Classical spins with Kitaev terms on the hyperoctagon lattice, with J₁, K₁ and J₂

The infinite hyperoctagon lattice has sites (1,0,−1), (0,0,0), (−1,1,0), (0,−1,1), repeated with periods (2,2,2), (2,−2,2) and (−2,2,2), with metric R² = x² + y² + z². Each site has a classical unit vector S in three dimensions, and each pair of class 1 has the energy J₁ S·S′ + K₁ S_γS′_γ and each pair of class 2 has the energy J₂ S·S′. For the separation (x, y, z) from S to S′, n is the shortest integer vector along it, and γ is the axis on which n vanishes.

class | R² | example | pairs per site
1 | 2 | (0,0,0) to (−1,1,0) | 3/2
2 | 6 | (2,1,−1) to (0,0,0) | 3

Bound the ground-state energy per site, E₀, for (J₁, K₁, J₂) = (−6, 5, 3), (−4, −3, 1), (2, 1, 1) and (−4, 4, 3).

Decimal bounds are rounded outwards (lower ones down, upper ones up). Gaps come from the printed bounds.

The Luttinger–Tisza method relaxes |S| = 1 on every site to ⟨|S|²⟩ = 1 on average. The energy is then a quadratic form in Fourier modes, so E₀ ≥ min λ(k), where λ is the lowest eigenvalue of Λ = ½ Σ M e^(ik·r), summed over the separations r from one sublattice to another, with M the matrix of a bond S·MS′. Here k·r = ux + vy + wz, and the sublattices are those of (0,0,0), (0,−1,1), (1,0,−1) and (−1,1,0). The nonzero upper entries are
Λ(1x,2x) = (1/2)J₁ e^(i(−v+w)) + (1/2)K₁ e^(i(−v+w)) + (1/2)J₂(e^(i(2u+v−w)) + e^(i(−2u+v−w)))
Λ(1x,3x) = Λ(1z,3z) = (1/2)J₁ e^(i(u−w)) + (1/2)J₂(e^(i(−u+2v+w)) + e^(i(−u−2v+w)))
Λ(1x,4x) = Λ(1y,4y) = (1/2)J₁ e^(i(−u+v)) + (1/2)J₂(e^(i(u−v+2w)) + e^(i(u−v−2w)))
Λ(1y,2y) = Λ(1z,2z) = (1/2)J₁ e^(i(−v+w)) + (1/2)J₂(e^(i(2u+v−w)) + e^(i(−2u+v−w)))
Λ(1y,3y) = (1/2)J₁ e^(i(u−w)) + (1/2)K₁ e^(i(u−w)) + (1/2)J₂(e^(i(−u+2v+w)) + e^(i(−u−2v+w)))
Λ(1z,4z) = (1/2)J₁ e^(i(−u+v)) + (1/2)K₁ e^(i(−u+v)) + (1/2)J₂(e^(i(u−v+2w)) + e^(i(u−v−2w)))
Λ(2x,3x) = Λ(2y,3y) = (1/2)J₁ e^(i(−u−v)) + (1/2)J₂(e^(i(u+v+2w)) + e^(i(u+v−2w)))
Λ(2x,4x) = Λ(2z,4z) = (1/2)J₁ e^(i(u+w)) + (1/2)J₂(e^(i(−u+2v−w)) + e^(i(−u−2v−w)))
Λ(2y,4y) = (1/2)J₁ e^(i(u+w)) + (1/2)K₁ e^(i(u+w)) + (1/2)J₂(e^(i(−u+2v−w)) + e^(i(−u−2v−w)))
Λ(2z,3z) = (1/2)J₁ e^(i(−u−v)) + (1/2)K₁ e^(i(−u−v)) + (1/2)J₂(e^(i(u+v+2w)) + e^(i(u+v−2w)))
Λ(3x,4x) = (1/2)J₁ e^(i(−v−w)) + (1/2)K₁ e^(i(−v−w)) + (1/2)J₂(e^(i(2u+v+w)) + e^(i(−2u+v+w)))
Λ(3y,4y) = Λ(3z,4z) = (1/2)J₁ e^(i(−v−w)) + (1/2)J₂(e^(i(2u+v+w)) + e^(i(−2u+v+w)))

Symmetric points of the zone, with some exact eigenvalues, are:
k₁ = (0°, 0°, 0°): (−J₁ − K₁ − 2J₂)/2 (×6), (K₁ − J₁ − 2J₂)/2 (×3), (3J₁ + K₁ + 6J₂)/2 (×3)
k₂ = (90°, 0°, 0°): (J₁ − K₁ − 2J₂)/2 (×3), (J₁ + K₁ − 2J₂)/2 (×6), (6J₂ − 3J₁ − K₁)/2 (×3)
k₃ = (45°, 45°, 0°): (−J₁ − K₁ − 2J₂)/2, (J₁ + K₁ − 2J₂)/2, and ten more
k₄ = (45°, 45°, 45°)

For (−6, 5, 3), the largest singular value of M is 6 in class 1 and 3 in class 2, so term by term E₀ ≥ −(3/2)·6 − 3·3 = −18.
In floating point, λ = −5/2, −17/2, −6.9051, −4.2720 at the symmetric points. The least found is −17/2, at k₂. A grid of N steps along each reciprocal period misses at most B(2π/N)²/8, where B sums bounds on Λ's second derivatives in those phases. With B = 345/32, the grids N = 8, 64, 8192 (refined only where needed, in interval arithmetic) each have the least λ = −17/2, and so prove E₀ ≥ −9.34, −8.513, −8.5001, in 40 s.
Collinear spins with periods (4,0,0), (0,4,0), (0,0,4), pointing along [0,1,0] at (0,0,0), (3,1,0), (0,3,1), (3,2,1); [0,−1,0] at (1,0,3), (2,2,2), (1,3,2), (2,1,3), have energies per site, coupling by coupling, of (−3, −5/2, −3) and E = −17/2. So −8.5001 ≤ E₀ ≤ −17/2. Relative to the size of the upper bound, the gaps were 112% (terms) and 0.0012% (Luttinger–Tisza, all from the grid and rounding).

For (−4, −3, 1), the largest singular value of M is 7 in class 1 and 1 in class 2, so term by term E₀ ≥ −(3/2)·7 − 3·1 = −27/2.
Here λ = −9/2, −9/2, −4.8523, −9/2 at the symmetric points. The least found is −5, at k = (60°, 0°, 0°). With B = 6, the grids N = 8, 64, 8192 have the least λ = −4.9777, −4.9996, −5, and so prove E₀ ≥ −5.45, −5.0069, −5.0001, in 30 s. The eigenvector there is linearly polarized.
Coplanar spins, optimized in the 16-site cell with periods (0,4,0), (4,0,4), (4,0,−4) (directions not listed), have energies (−4.44279, −1.40956, 1) and E ≤ −4.8523. So −5.0001 ≤ E₀ ≤ −4.8523. The gaps were 178% (terms) and 3.0% (Luttinger–Tisza).

For (2, 1, 1), the largest singular value of M is 3 in class 1 and 1 in class 2, so term by term E₀ ≥ −(3/2)·3 − 3·1 = −15/2.
Here λ = −5/2, −1/2, −5/2, −2.0616 at the symmetric points. The least found is −5/2, at k₁ and k₃. With B = 33/8, the grids N = 8, 64 each have the least λ = −5/2, and so prove E₀ ≥ −2.82, −2.5050, in 10 s.
Collinear spins with periods (2,2,2), (2,−2,2), (−2,2,2), pointing along [0,1,0] at (0,0,0), (0,3,1); [0,−1,0] at (3,1,0), (1,0,3), have energies (−1, −1/2, −1) and E = −5/2. So −2.5050 ≤ E₀ ≤ −5/2. The gaps were 200% (terms) and 0.20% (Luttinger–Tisza, all from the grid and rounding).

For (−4, 4, 3), the largest singular value of M is 4 in class 1 and 3 in class 2, so term by term E₀ ≥ −(3/2)·4 − 3·3 = −15.
Here λ = −3, −7, −5.8284, −2.8284 at the symmetric points. The least found is −43/6, at k = (56.4°, 0°, 0°). With B = 39/4, the grids N = 8, 64, 8192 have the least λ = −7.1175, −7.1666, −43/6, and so prove E₀ ≥ −7.87, −7.179, −7.1667, in 9 s. The eigenvector there is linearly polarized.
Noncoplanar spins, optimized in the 16-site cell with periods (4,0,0), (0,4,0), (0,0,8) (directions not listed), have energies (−1.92158, −2.00000, −3.08080) and E ≤ −7.0023. So −7.1667 ≤ E₀ ≤ −7.0023. The gaps were 114% (terms) and 2.3% (Luttinger–Tisza).